Slowest relaxation of a stirred mixture of 4 species

N particles react by
A + B ⇌ A + D, k = 6 forward, 4 back
A + B ⇌ B + C, k = 2 forward, 1 back
A + B ⇌ 2D, k = 9 forward, 2 back
A + C ⇌ 2B, k = 2 forward, 1 back
A + C ⇌ 2C, k = 2 forward, 1 back
A + D ⇌ 2C, k = 8 forward, 6 back
B + C ⇌ 2D, k = 9 forward, 4 back
at rates k·nn′/N, or k·n(n − 1)/N for like reactants. Bound the master equation's least nonzero decay rate Δ, over all compositions, as N → ∞.

All bounds are rounded outwards (lower ones down, upper ones up). The percentage width comes from the printed bounds.

Write dp/dt = −Hp/N. Detailed balance holds at A:B:C:D = 1:2:2:3, so H is similar to a sum of positive terms hᵢⱼ, one for each pair of particles. Two particles: H = [[17,0,−4,0,−1,0,−4], [0,4,0,−2,0,−2,0], [−6,0,12,0,0,−12,0], [0,−2,0,2,0,0,0], [−2,0,0,0,10,0,−8], [0,−2,−8,0,0,14,0], [−9,0,0,0,−9,0,12]] on AB,AC,AD,BB,BC,CC,DD; and H = 0 on any other pair. So a pair term has norm at most 25.344.

Upper bounds. The fractions obey a′ = −11ab − 4ac − 8ad + b² + bc + 7c² + 2d², b′ = −15ab + 4ac + 4ad − 2b² − 9bc + 6d², c′ = 2ab + 16ad + b² − 10bc − 13c² + 4d², d′ = 24ab − 12ad + 18bc + 6c² − 12d². Near an equilibrium, linear observables are eigenfunctions up to an error of order 1/√N, so each nonzero eigenvalue x of the linearized dynamics is at least Δ. Among the species present, its matrix is minus the Jacobian. For absent species it is instead minus the rate matrix of one such particle in that background, which counts as lost when a reaction leaves two of them. For example, by composition A:B:C:D,
1:0:0:0 has [[0,0,0,0], [0,17,0,−4], [0,0,4,0], [0,−6,0,12]], x(x − 4)(x − 9)(x − 20) = 0, so Δ ≤ 4.
1:2:2:3 has [[54,5,−26,−4], [10,41,14,−40], [−52,14,72,−40], [−12,−60,−60,84]]/8, x(16x³ − 502x² + 4159x − 6876) = 0, so Δ ≤ 2.1934.

Lower bounds. H² sums products of pair terms that coincide (≥ 0), share one particle (T) or are disjoint (R ≥ 0). If T + tR ≥ κH for n particles and some fixed t, averaging over the n-subsets of N particles gives T + tR(n − 3)/(N − 3) ≥ κH(N − 2)/(n − 2). For large N the left side is at most H², so Δ ≥ κ/(n − 2).

Lower bounds on Δ as n grows. Knabe's version uses only the n-particle gap ε and the pair term's norm, and the other columns are κ/(n − 2):
n | largest matrix | gap ε of H ≥ | Knabe (ε − 25.344)/(n − 2) | t = 0 | t = 1 | t = 100 | seconds
3 | 19 | 1.342 | none | fails (≈ −13) | fails (≈ −13) | fails (≈ −13) | 0.02
4 | 34 | 3.777 | none | fails (≈ −6.1) | fails (≈ −3.4) | 0.906 | 0.03
5 | 55 | 6.755 | none | fails (≈ −2.9) | fails (≈ −0.38) | 2.131 | 0.04
7 | 119 | 12.71 | none | fails (≈ −0.69) | 1.69 | 2.176 | 0.07
10 | 285 | 19.44 | none | 0.455 | 1.91 | 2.1843 | 0.4

So 2.1843 ≤ Δ ≤ 2.1934, a width of 0.41% of the upper bound. A worst state (uncertified) at n = 10, t = 100 has mean composition 14:27:25:34%, against 12.5:25.0:25.0:37.5% for the best equilibrium above.